Is Seidl's plan optimal for two particles with a Gaussian repulsion?

On a continuous line, the unit cells from x = 0 to 6 have constant densities ρ = A 0.6, B 0.45, C 0.35, D 0.25, E 0.2, F 0.15. Pairs at distance d repel with w = exp(−d²/9). V is the least mean repulsion of any plan, a joint distribution of the 2 positions with density ρ.

Bounds on V are rounded outwards (lower ones down, upper ones up), and percentages come from the printed numbers. Numbers after “at least” are rounded down, and those after “within” up, as is the constant κ.

With ∫xρ = 4.45 and ∫x²ρ ≈ 15.167, the mean d² of a pair is at most 2(15.167 − 19.803/2) ≈ 10.53, which would need a fixed centre of mass. As w is falling and convex in d², V ≥ 0.310.

The running totals of ρ are 0.6, 1.05, 1.4, 1.65, 1.85, 2. Seidl's plan puts particles where they reach t and t + 1, for t uniform in (0, 1), moving linearly through
t | positions | repulsion, at the unrounded positions
0 | 0, 1.89 | 0.673
0.05 | 0.08, 2 | 0.665
0.4 | 0.67, 3 | 0.546
0.6 | 1, 3.8 | 0.418
0.65 | 1.11, 4 | 0.396
0.85 | 1.56, 5 | 0.268
1 | 1.89, 6 | 0.153
Integrating over t gives V ≤ 0.458848. The plan would be optimal if w were convex in d, but w is concave below d ≈ 2.12. The tangent at d = 3.37 stays under w down to 0, and using it on that stretch makes w convex and gives V ≥ 0.427854. The two differ because neighbours come within 1.89.

A plan on cell centres becomes a continuous one, with the same distances, when all particles slide together across their cells. This one gives V ≤ 0.466:
probability | cells | d | repulsion, rounded
0.35 | AC | 2 | 0.641
0.25 | AD | 3 | 0.368
0.05 | BB | 0 | 1.000
0.2 | BE | 3 | 0.368
0.15 | BF | 4 | 0.169

For a lower bound, take any plan and round each coordinate up or down at random, independently and without bias, to a mesh of spacing h. That adds a variance of h²/6 on average, so if w″ ≤ κ the repulsion rises by at most κh²/6 for each pair. Here w″ peaks at d² = 13.5, and κ = 0.0992 suffices. Whatever the plan, each cell's weight goes equally to its ends, giving node occupations m. So for any potential u on the nodes, the rounded plan costs at least the mesh bound, Σmu + min(repulsion − Σu), minimized over all their configurations. For h = 1, with an optimal u rounded:
x = 0, 1, 2, 3, 4, 5, 6: m = 0.3, 0.525, 0.4, 0.3, 0.225, 0.175, 0.075; u = 0.454, 0.728, 0.833, 0.579, 0.306, 0.107, 0
Rounded down, Σmu is 1.1128 and the minimum is −0.6662, with particles at 1 and 2.

Finer meshes, with upper bounds from sliding plans across cells of side h (the best of which stands for V in gap/V), give
h | nodes | mesh bound | κh²/6, rounded up | V ≥ | V ≤ | gap/V | time
1 | 7 | 0.446 | 0.017 | 0.429 | 0.466 | 8.2% | 0.02 s
1/2 | 13 | 0.4489 | 0.0042 | 0.4447 | 0.4568 | 2.7% | 0.01 s
1/4 | 25 | 0.45071 | 0.00104 | 0.44967 | 0.45251 | 0.63% | 0.01 s
1/8 | 49 | 0.45112 | 0.00026 | 0.45086 | 0.45164 | 0.17% | 0.03 s
1/16 | 97 | 0.451257 | 0.000065 | 0.451192 | 0.451353 | 0.036% | 0.05 s
1/32 | 193 | 0.451269 | 0.000017 | 0.451252 | 0.451301 | 0.011% | 0.1 s

In the finest mesh plan, particles can coincide, and the centre of mass has variance 0.54, against 0.72 in Seidl's. A particle's mean distance to its nearest neighbour, by its cell, is (uncertified)
cell | A | B | C | D | E | F
Seidl's plan | 2.25 | 3.19 | 2.12 | 2.62 | 3.17 | 3.78
mesh plan | 2.63 | 2.50 | 2.00 | 2.82 | 3.41 | 4.02

The best of these bounds are 0.451252 ≤ V ≤ 0.451301, so Seidl's plan is too high by at least 1.6%. Changing the range in w = exp(−d²/s), and taking the better of the mesh h = 1/16 and the bounds from Seidl's plan:
s | V ≥ | V ≤ | Seidl's plan | which is
1 | 0.005987 | 0.005988 | 0.005988 | optimal, as the tangent at d = 1.13 leaves w unchanged at all its distances
4 | 0.20054 | 0.20067 | 0.20067 | within 0.065%, but not proved optimal
25 | 0.71362 | 0.71372 | 0.74377 | too high by at least 4.2%
81 | 0.8891 | 0.8892 | 0.9108 | too high by at least 2.4%